11 + 2 unequal charges on the sphere S² with the inverse-cube repulsion 1/r³

13 classical particles lie on the unit sphere in ℝ³: 11 of kind A with charge q = 1 and 2 of kind B with charge q = 6. A pair at chord distance r has the energy qq′ times 1/r³. Enclose the lowest total energy E₀.

Bounds are rounded outwards (lower ones down, upper ones up). Unless stated otherwise, gaps come from the printed bounds.

With t = x·y = 1 − r²/2, two unit charges have f(t) = 1/(2 − 2t)^(3/2). The zonal polynomials of S² are P₁ = t, P₂ = (3t² − 1)/2, P₃ = (5t³ − 3t)/2, P₄ = (35t⁴ − 30t² + 3)/8, … By the addition theorem, Σ_ij z_i z_j P_k(t_ij) ≥ 0 for any weights z.

First take z = q. Then any h = Σ c_k P_k ≤ f with c₁, c₂, … ≥ 0 gives E₀ ≥ [529c₀ − 83h(1)]/2, as Σq = 23 and Σq² = 83. That is the Delsarte–Yudin problem for M = 529/83 ≈ 6.373 equal particles. If their low multipoles vanished, a particle's partners would have Σ t^j = M⟨t^j⟩ − 1, with the uniform average ⟨t^j⟩, that is −1, 1.1245, −1, 0.2747, … The best h of degree m touches f at the nodes t of their Gauss or Radau rule, with weights w, and proves 41.5 Σ w f. The table uses the unrounded t and w.
m | t (w) | f(t) | lower bound
1 | −0.186 (5.37) | 0.2737 | 61.0
2 | −1 (1.12), 0.028 (4.25) | 0.1250, 0.3692 | 70.9
3 | −0.901 (1.37), 0.058 (4) | 0.1349, 0.3868 | 71.9

A single h touches f at the same t for all pairs, whatever their charges. Instead give pairs of the kinds a and b their own h_ab = c_ab + Σ G_k[a, b] P_k ≤ f. If the matrices G_k are positive semidefinite, each multipole term T_k = ½ Σ_ij q_i q_j G_k[a_i, a_j] P_k(t_ij) is nonnegative, and E is a constant plus Σ_pairs qq′(f − h_ab) + Σ T_k. A certificate of degree 4, checked in interval arithmetic, is
h_AA = 0.85349 + 1.5781 P₁ + 1.417 P₂ + 0.9031 P₃ + 0.3357 P₄
h_AB = 0.58831 + 0.8224 P₁ + 0.4844 P₂ + 0.1578 P₃ − 0.0061 P₄
h_BB = 0.41533 + 0.4286 P₁ + 0.1656 P₂ + 0.0276 P₃ + 0.0002 P₄
The G_k pass an exact positivity test, with determinants 3.2×10⁻⁵, 1.2×10⁻⁵, 2.5×10⁻⁵, 3.0×10⁻⁵. The constant is qq′c_ab for each pair, less ½q² Σ_k G_k[a, a] for each particle:
E₀ ≥ 55 × 0.85349 + 132 × 0.58831 + 36 × 0.41533 − 5.5 × 4.2339 − 36 × 0.622 = 93.8723.

Semidefinite programs give the best certificates. The middle columns are the dual optimum's nearest shell with at least 0.05 partners, as t (partners), and are uncertified.
degree | A around A | A around B | B around B | lower bound | seconds
1 | 0.033 (10) | −0.183 (11) | −0.446 (1) | 64.0 | 0.06
2 | 0.342 (6.7) | 0.041 (10.57) | −1 (1) | 79.5 | 0.07
4 | 0.581 (4.29) | 0.206 (7.32) | −0.605 (0.65) | 93.88 | 0.1
5 | 0.604 (3.69) | 0.264 (6.62) | −0.836 (1) | 95.92 | 0.2
6 | 0.604 (3.65) | 0.28 (6.29) | −0.872 (0.66) | 96.166 | 0.3
10 | 0.602 (3.65) | 0.286 (6.19) | −0.895 (0.63) | 96.195 | 0.5
18 | 0.6 (3.67) | 0.289 (6.13) | −0.888 (0.58) | 96.205 | 0.9

The best of 800 numerical descents (point group C2v) has its nearest pairs in these ranges (up to four in a row).
pairs | t (partners) | energy of all such pairs
A around A | 0.65 to 0.55 (3.09), 0.48 (0.73), 0.09 (0.18), −0.1 to −0.11 (1.09) | 35.9886
A around B | 0.37 to 0.32 (4), 0.2 (2), −0.32 (2), −0.5 (2) | 55.4642
B around B | −0.73 (1) | 5.5973
So 96.205 ≤ E₀ ≤ 97.051. Relative to the upper bound, the gap is 26% with a single h of degree 3, and with matrices 34% at degree 1, 18% at 2, 3.3% at 4, 1.2% at 5, 0.91% at 6, 0.88% at 10 and 0.87% at 18.

From unrounded values, the last gap comes from T₆ (24%), f − h on AB pairs (21%), f − h on AA pairs (19%), T₄ (8%) and other terms, each no larger (28% in all). In the degree-18 certificate, the top eigenvectors of G₁, G₂, …, times the charges, weight a B 2.93, 1.93, 0.88, −0.14, −1.08, −1.66 times as much as an A, against the charge ratio 6.